Sum-rule bounds on the polarizability of AlH²⁺

AlH²⁺ has a bond of 1.65 Å, with z pointing from Al to H. Ĥ is the Coulomb Hamiltonian of 2 electrons in all 31 aug-cc-pVDZ orbitals outside a frozen core of 10 electrons, where Hartree–Fock (RHF) fills 4σ². Its rounded integrals define a finite-basis problem, not the continuum one. Energies are in Eh, with totals counted from E(RHF) = −241.579 Eh. The lowest Fock levels are 4σ −1.041 (60% on Al), 5σ −0.597 (79% on Al), 2π −0.458 (100% on Al), 6σ −0.312 and 7σ −0.258. Percentages are uncertified weights of orbitals on atoms and, below, of vectors in excitations i → a of the RHF determinant (only the largest are listed).

ψ is the lowest of 179 ¹A₁ states (in C₂v). An excited state n, at ω above it, has strength s = |⟨n|Z|ψ⟩|², where Z sums the electrons' coordinates. Bound α_zz = 2Σs/ω, and likewise α_xx, in atomic units, from the sums m_k = Σsωᵏ, which are expectation values in ψ, and a sharp floor under ω. Bounds are rounded outwards. Widths are taken from the printed bounds; other table entries, intermediate steps and diagnostics use unrounded values.

Z takes ψ into 178 excited ¹A₁ states, as 82% 4σ → 5σ. The lowest (81% 4σ → 5σ) has ω ≥ Δ = 0.228. Both ψ and Δ come from an untimed diagonalization, and are then verified. The sums are m₀ = 3.33232, m₁ = 0.997821, m₂ = 0.410205 and m₃ = 0.275069. Putting every ω at Δ gives Unsöld's α_zz ≤ 2m₀/Δ = 6.6646/0.228 ≈ 29.3. The mean is a₁ = m₁/m₀ = 0.29944, so by convexity α_zz ≥ 6.6646/0.29944 ≈ 22.2. With the variance b₁² = m₂/m₀ − a₁² ≈ 0.033436, the worst case is a 2×2 matrix with elements a₁, b₁ and a* that has one level at Δ. That needs a* = 0.228 + 0.033436/(0.29944 − 0.228) ≈ 0.696, so α_zz ≤ 6.6646/(0.29944 − 0.033436/0.6961) ≈ 26.6. From m₃ the true element is a₂ ≈ 1.067, and 6.6646/(0.29944 − 0.033436/1.067) ≈ 24.8 is a lower bound again. In general the sums through m_2k fix k Lanczos steps, and α_zz = 2m₀/(a₁ − b₁²/(a₂ − b₂²/…)). As the derivatives of 1/ω alternate in sign, this is too low when cut off after a_k (Gauss), and too high when closed by the a* that puts a pole at Δ (Radau):
k | a_k | b_k | a* | α_zz ≥ | ≤ | width/middle
1 | 0.2994 | 0.1829 | 0.6961 | 22.2 | 26.6 | 18%
2 | 1.067 | 0.6630 | 1.413 | 24.8 | 26.2 | 5.5%
3 | 2.162 | 1.128 | 1.930 | 25.56 | 26.01 | 1.7%
4 | 3.082 | 1.211 | 1.501 | 25.78 | 25.96 | 0.70%
5 | 1.923 | 0.7339 | 1.505 | 25.898 | 25.941 | 0.17%
6 | 2.446 | 0.8966 | 1.083 | 25.920 | 25.934 | 0.054%
7 | 1.796 | 0.9574 | 1.514 | 25.9269 | 25.9319 | 0.019%

The 7 steps take 0.5 ms. At k = 2, Gauss puts the rounded strengths 3.170 at 0.258 and 0.162 at 1.108, and Radau 2.776 at 0.228, 0.540 at 0.619 and 0.016 at 1.933. The uncertified spectrum's main lines are 2.70 at 0.229 (81% 4σ → 5σ), 0.378 at 0.456 (48% 4σ → 6σ) and 0.0540 at 0.606 (84% 4σ → 7σ). Radau's pole at Δ gives 93% of its bound, and the real level 91% of α_zz. The upper side has 15% of the unrounded slack. The oscillator strengths sum to 2m₁ = 2.00, against 2 active electrons.

X takes ψ into 119 excited ¹B₁ states, as 78% 4σ → 2π, 8.9% 4σ → 3π and 4.7% 4σ → 6π. The lowest (81% 4σ → 2π) has ω ≥ Δ = 0.313. Here m₀ = 2.369, so α_xx ≤ 4.738/0.313 ≈ 15.2, and then:
k | a_k | b_k | a* | α_xx ≥ | ≤ | width/middle
1 | 0.4129 | 0.2474 | 0.9258 | 11.4 | 13.7 | 18%
2 | 1.520 | 0.6374 | 0.9966 | 12.71 | 13.25 | 4.2%
3 | 1.109 | 0.3458 | 1.374 | 13.167 | 13.222 | 0.42%
4 | 2.266 | 1.078 | 1.615 | 13.199 | 13.216 | 0.13%

By each table's last row, the anisotropy α_zz − α_xx lies in [12.7109, 12.7329], and its sign is settled at k = 1. The mean, (α_zz + 2α_xx)/3, lies in [17.441, 17.455]. For comparison, coupled Hartree–Fock with all electrons and all of aug-cc-pVDZ gives α_zz = 23.3 and α_xx = 12.0 (uncertified). At a frequency ν < 0.228, 2/ω becomes 1/(ω − ν) + 1/(ω + ν). At k = 7, the ν² coefficient of α_zz lies in [459.3, 460.5], and α_zz(ν) in:
ν | k = 1 | k = 2 | k = 7
0.068 | [23.4, 29.0] | [26.6, 28.6] | [28.252, 28.265]
0.14 | [28.4, 41.9] | [35.1, 41.0] | [40.19, 40.30]
0.21 | [43.8, 168.5] | [72.9, 162.6] | [149.3, 156.8]

Changing Al–H from 1.65 Å, with new orbitals:
Al–H | Δ | m₀ | a₁ | b₁ | α_zz at k = 1 | at k = 7
1.40 Å | 0.249 | 2.770 | 0.3619 | 0.262 | [15.3, 19.7] | [19.1838, 19.1866]
1.90 Å | 0.219 | 3.820 | 0.2594 | 0.139 | [29.4, 33.0] | [32.2791, 32.2839]
2.20 Å | 0.205 | 4.423 | 0.2224 | 0.124 | [39.7, 42.5] | [42.2432, 42.2441]
2.60 Å | 0.135 | 5.671 | 0.1718 | 0.131 | [66.0, 79.2] | [75.327, 75.344]

So α_zz rises at each step from 1.40 Å to 2.60 Å.